Local energies for two electrons on a graph of five sites and five bonds

The bonds ⟨ij⟩ are 1–2, 2–3, 2–4, 3–4, 4–5. An up and a down electron hop with amplitude −t, and have energy U on the same site and V on bonded sites. Enclose the lowest eigenvalue E₀ for
  (a) t = 2; U = 8; V = −1
  (b) t = 3; U = −8; V = −1
  (c) t = 3; U = 2; V = −1

Bounds are rounded outwards (lower ones down, upper ones up). Percentages come from the rounded numbers as printed.

(a) Let ψ depend on the particles' sites, in the order named. No off-diagonal element is positive, so by Perron–Frobenius some ground state is nonnegative and has every symmetry. Up to the site permutation (1 5)(2 4), and exchanging the electrons, the amplitudes (with their weights) are ψ₁ on [1,1] (2), ψ₂ on [1,2] (4), ψ₃ on [1,3] (4), ψ₄ on [1,4] (4), ψ₅ on [1,5] (2), ψ₆ on [2,2] (2), ψ₇ on [2,3] (4), ψ₈ on [2,4] (2), ψ₉ on [3,3] (1). The weight w counts the configurations that share an amplitude. H is symmetric for the squared norm Σ wψ², and ⟨H⟩ = Σ wψ(Hψ)/Σ wψ². On the amplitudes, H acts as
  (Hψ)₁ = 8ψ₁ − 4ψ₂
  (Hψ)₂ = −2ψ₁ − ψ₂ − 2ψ₃ − 2ψ₄ − 2ψ₆
  (Hψ)₃ = −2ψ₂ − 2ψ₄ − 2ψ₇
  (Hψ)₄ = −2ψ₂ − 2ψ₃ − 2ψ₅ − 2ψ₈
  (Hψ)₅ = −4ψ₄
  (Hψ)₆ = −4ψ₂ + 8ψ₆ − 4ψ₇ − 4ψ₈
  (Hψ)₇ = −2ψ₃ − 2ψ₆ − 3ψ₇ − 2ψ₈ − 2ψ₉
  (Hψ)₈ = −4ψ₄ − 4ψ₆ − 4ψ₇ − ψ₈
  (Hψ)₉ = −8ψ₇ + 8ψ₉
The row sums are 4, −9, −6, −8, −4, −4, −11, −13, 0, so E₀ ≥ −13 (Gershgorin).

For any positive ψ, the lowest level is a weighted average of the entry-by-entry ratios Hψ/ψ, as the overlap of ψ with that nonnegative ground state shows. So the least ratio is a lower bound (Barta), while ⟨H⟩ is an upper bound. ψ = (1, 3, 3, 3, 2, 4, 5, 6, 3) gives Hψ = (−4, −25, −22, −28, −12, −24, −47, −54, −16), with ratios of about −4, −8.33, −7.33, −9.33, −6, −6, −9.4, −9, −5.33. The least gives E₀ ≥ −47/5 = −9.4, and ⟨H⟩ = (−8 − 300 − 264 − 336 − 48 − 192 − 940 − 648 − 48)/(2 + 36 + 36 + 36 + 8 + 32 + 100 + 72 + 9) = −2784/331 ≤ −8.4108.

ψ = (2, 6, 6, 7, 4, 8, 12, 14, 6) gives Hψ = (−8, −52, −50, −60, −28, −64, −104, −122, −48), with ratios of about −4, −8.67, −8.33, −8.57, −7, −8, −8.67, −8.71, −8. The least gives E₀ ≥ −61/7 ≥ −8.7143, and ⟨H⟩ = (−32 − 1248 − 1200 − 1680 − 224 − 1024 − 4992 − 3416 − 288)/(8 + 144 + 144 + 196 + 32 + 128 + 576 + 392 + 36) = −1763/207 ≤ −8.5169.

Hence −8.7143 ≤ E₀ ≤ −8.5169, a gap of 2.6% of the trial energy's depth below the best unsymmetrized configuration (at −1). Numerically (uncertified) E₀ ≈ −8.5322, so the lower bound has 92% of the slack.

(b) Now
  (Hψ)₁ = −8ψ₁ − 6ψ₂
  (Hψ)₂ = −3ψ₁ − ψ₂ − 3ψ₃ − 3ψ₄ − 3ψ₆
  (Hψ)₃ = −3ψ₂ − 3ψ₄ − 3ψ₇
  (Hψ)₄ = −3ψ₂ − 3ψ₃ − 3ψ₅ − 3ψ₈
  (Hψ)₅ = −6ψ₄
  (Hψ)₆ = −6ψ₂ − 8ψ₆ − 6ψ₇ − 6ψ₈
  (Hψ)₇ = −3ψ₃ − 3ψ₆ − 4ψ₇ − 3ψ₈ − 3ψ₉
  (Hψ)₈ = −6ψ₄ − 6ψ₆ − 6ψ₇ − ψ₈
  (Hψ)₉ = −12ψ₇ − 8ψ₉
The row sums are −14, −13, −9, −12, −6, −26, −16, −19, −20, so E₀ ≥ −26.

ψ = (1, 1, 1, 1, 1, 3, 2, 2, 3) gives Hψ = (−14, −19, −12, −15, −6, −54, −35, −38, −48), with ratios −14, −19, −12, −15, −6, −18, −17.5, −19, −16. The least gives E₀ ≥ −19, and ⟨H⟩ = (−28 − 76 − 48 − 60 − 12 − 324 − 280 − 152 − 144)/(2 + 4 + 4 + 4 + 2 + 18 + 16 + 8 + 9) = −1124/67 ≤ −16.7761.

ψ = (4, 6, 4, 5, 2, 20, 12, 14, 15) gives Hψ = (−68, −105, −69, −78, −30, −352, −207, −236, −264), with ratios of about −17, −17.5, −17.25, −15.6, −15, −17.6, −17.25, −16.86, −17.6. The least gives E₀ ≥ −88/5 = −17.6, and ⟨H⟩ = (−544 − 2520 − 1104 − 1560 − 120 − 14080 − 9936 − 6608 − 3960)/(32 + 144 + 64 + 100 + 8 + 800 + 576 + 392 + 225) ≤ −17.2712.

Hence −17.6 ≤ E₀ ≤ −17.2712, a gap of 3.5% of the trial energy's depth below the best unsymmetrized configuration (at −8). Numerically E₀ ≈ −17.2887, so the lower bound has 95% of the slack.

(c) Now
  (Hψ)₁ = 2ψ₁ − 6ψ₂
  (Hψ)₂ = −3ψ₁ − ψ₂ − 3ψ₃ − 3ψ₄ − 3ψ₆
  (Hψ)₃ = −3ψ₂ − 3ψ₄ − 3ψ₇
  (Hψ)₄ = −3ψ₂ − 3ψ₃ − 3ψ₅ − 3ψ₈
  (Hψ)₅ = −6ψ₄
  (Hψ)₆ = −6ψ₂ + 2ψ₆ − 6ψ₇ − 6ψ₈
  (Hψ)₇ = −3ψ₃ − 3ψ₆ − 4ψ₇ − 3ψ₈ − 3ψ₉
  (Hψ)₈ = −6ψ₄ − 6ψ₆ − 6ψ₇ − ψ₈
  (Hψ)₉ = −12ψ₇ + 2ψ₉
The row sums are −4, −13, −9, −12, −6, −16, −16, −19, −10, so E₀ ≥ −19.

ψ = (2, 3, 3, 3, 2, 5, 5, 6, 4) gives Hψ = (−14, −42, −33, −42, −18, −74, −74, −84, −52), with ratios −7, −14, −11, −14, −9, −14.8, −14.8, −14, −13. The least gives E₀ ≥ −74/5 = −14.8, and ⟨H⟩ = (−56 − 504 − 396 − 504 − 72 − 740 − 1480 − 1008 − 208)/(8 + 36 + 36 + 36 + 8 + 50 + 100 + 72 + 16) = −2484/181 ≤ −13.7237.

ψ = (3, 7, 6, 7, 3, 14, 14, 16, 11) gives Hψ = (−36, −97, −84, −96, −42, −194, −197, −226, −146), with ratios of about −12, −13.86, −14, −13.71, −14, −13.86, −14.07, −14.125, −13.27. The least gives E₀ ≥ −113/8 = −14.125, and ⟨H⟩ = (−216 − 2716 − 2016 − 2688 − 252 − 5432 − 11032 − 7232 − 1606)/(18 + 196 + 144 + 196 + 18 + 392 + 784 + 512 + 121) ≤ −13.9395.

Hence −14.125 ≤ E₀ ≤ −13.9395, a gap of 1.4% of the trial energy's depth below the best unsymmetrized configuration (at −1). Numerically E₀ ≈ −13.9442, so the lower bound has 97% of the slack.